Frustrating spins 1 on a 9-site fragment of the face-centred cubic lattice

All 9 sites have spin s = 1. H = Σ J Sᵢ·Sⱼ over 16 bonds:
J = 2 on 1–5, 2–5, 3–5, 5–7, 5–8, 5–9
J = −1 on 2–3, 2–6, 3–6, 4–7, 4–8, 7–8
J = x on 1–2, 1–3, 7–9, 8–9
As x rises from 0, bound the first point x* at which the ground state's total spin changes.

Bounds are rounded outwards (lower ones down, upper ones up), and the intercepts and slopes of the states' lines are rounded up. Percentages come from the printed bounds.

Write H = A + xB. For x ≤ 0, Lieb–Mattis applies to the sublattices {1,2,3,4,6,7,8,9} and {5}, of spins 8×1 = 8 and 1, so S = 7. Let E be the lowest energy with S = 7, and F that of the other 9 sectors. Certified diagonalization (0.4 s) gives, at x = 0:
S | multiplets | energy ≥ | slope ⟨B⟩ ≤
3 | 672 | −15.535 | 2.253
4 | 468 | −16.740 | 2.823
5 | 258 | −17.871 | 3.293
6 | 111 | −18.924 | 3.676
7 | 36 | −19.911 | 4.000
8 | 8 | −7.922 | 4.000
9 | 1 | 5.999 | 4.001
The 3 sectors left out have energy ≥ −14.265.

Split B into solvable pieces, with S(…) summing spins:
  S₁·S(2,3) ≥ −1×(2 + 1) = −3; likewise S₉·S(7,8)
So B ≥ −2×3 = −6. By Weyl, F ≥ −18.924 − 6x while E's state at x = 0 gives E ≤ −19.91 + 4x, so x* ≥ 0.986/10 ≥ 0.0986.

E and F are concave, so they lie above their chords and below their states' lines ⟨A⟩ + x⟨B⟩. The spin holds while one of E's lines is under F's chords, and has changed once one of F's lines is under E's chords. A coarse scan first finds the spin changed at x = 1, so start there.
x = 1: E ≥ −15.912 with line −19.91 + 4x, and F ≥ −17.685 (S = 4) with line −14.192 − 3.491x.
  −19.91 + 4x minus F's chord is −0.986 at 0 and 1.775 at 1, so x* ≥ 1×0.986/2.761 ≥ 0.35.
  −14.192 − 3.491x minus E's chord is 5.719 at 0 and −1.771 at 1, so x* ≤ 1×5.719/7.49 ≤ 0.77.
x = 0.5: E ≥ −17.912 with line −19.91 + 4x, and F ≥ −17.492 (S = 6) with line −18.396 + 1.811x.
  [0, 0.5] is safe: at worst, at 0.5, −17.910 < −17.492.
  −19.91 + 4x minus F's chord is −0.418 at 0.5 and 1.775 at 1, so x* ≥ 0.5 + 0.5×0.418/2.193 ≥ 0.595.
  −18.396 + 1.811x minus E's chord is 0.4215 at 0.5 and −0.673 at 1, so x* ≤ 0.5 + 0.5×0.4215/1.0945 ≤ 0.693.
x = 0.75: E ≥ −16.912 with line −19.91 + 4x, and F ≥ −17.297 (S = 5) with line −16.276 − 1.36x.
  −19.91 + 4x minus F's chord is −0.418 at 0.5 and 0.387 at 0.75, so x* ≥ 0.5 + 0.25×0.418/0.805 ≥ 0.629.
  −16.276 − 1.36x minus E's chord is 0.956 at 0.5 and −0.384 at 0.75, so x* ≤ 0.5 + 0.25×0.956/1.34 ≤ 0.679.
x = 0.65: E ≥ −17.312 with line −19.91 + 4x, and F ≥ −17.248 (S = 6) with line −18.208 + 1.479x.
  [0.5, 0.65] is safe: at worst, at 0.65, −17.310 < −17.248.
  −19.91 + 4x minus F's chord is −0.062 at 0.65 and 0.387 at 0.75, so x* ≥ 0.65 + 0.1×0.062/0.449 ≥ 0.663.
  −18.208 + 1.479x minus E's chord is 0.06535 at 0.65 and −0.18675 at 0.75, so x* ≤ 0.65 + 0.1×0.06535/0.2521 ≤ 0.676.
x = 0.68: E ≥ −17.1914 with line −19.9108 + 3.9993x, and F ≥ −17.2053 (S = 5) with line −16.3617 − 1.2404x.
  −19.9108 + 3.9993x minus F's chord is −0.063255 at 0.65 and 0.014024 at 0.68, so x* ≥ 0.65 + 0.03×0.063255/0.077279 ≥ 0.6745.
  −18.208 + 1.479x minus E's chord is 0.06535 at 0.65 and −0.01088 at 0.68, so x* ≤ 0.65 + 0.03×0.06535/0.07623 ≤ 0.6758.

So 0.6745 ≤ x* ≤ 0.6758. The width is 0.19% of the lower end, and Weyl's bound reached 15% of that end. Classical spins start to cant near 0.667. Further diagonalization finds a ground state with S = 6 at x = 0.678; S = 4 at x = 1; S = 3 at x = 1.5, 2, 3, 5 and 10.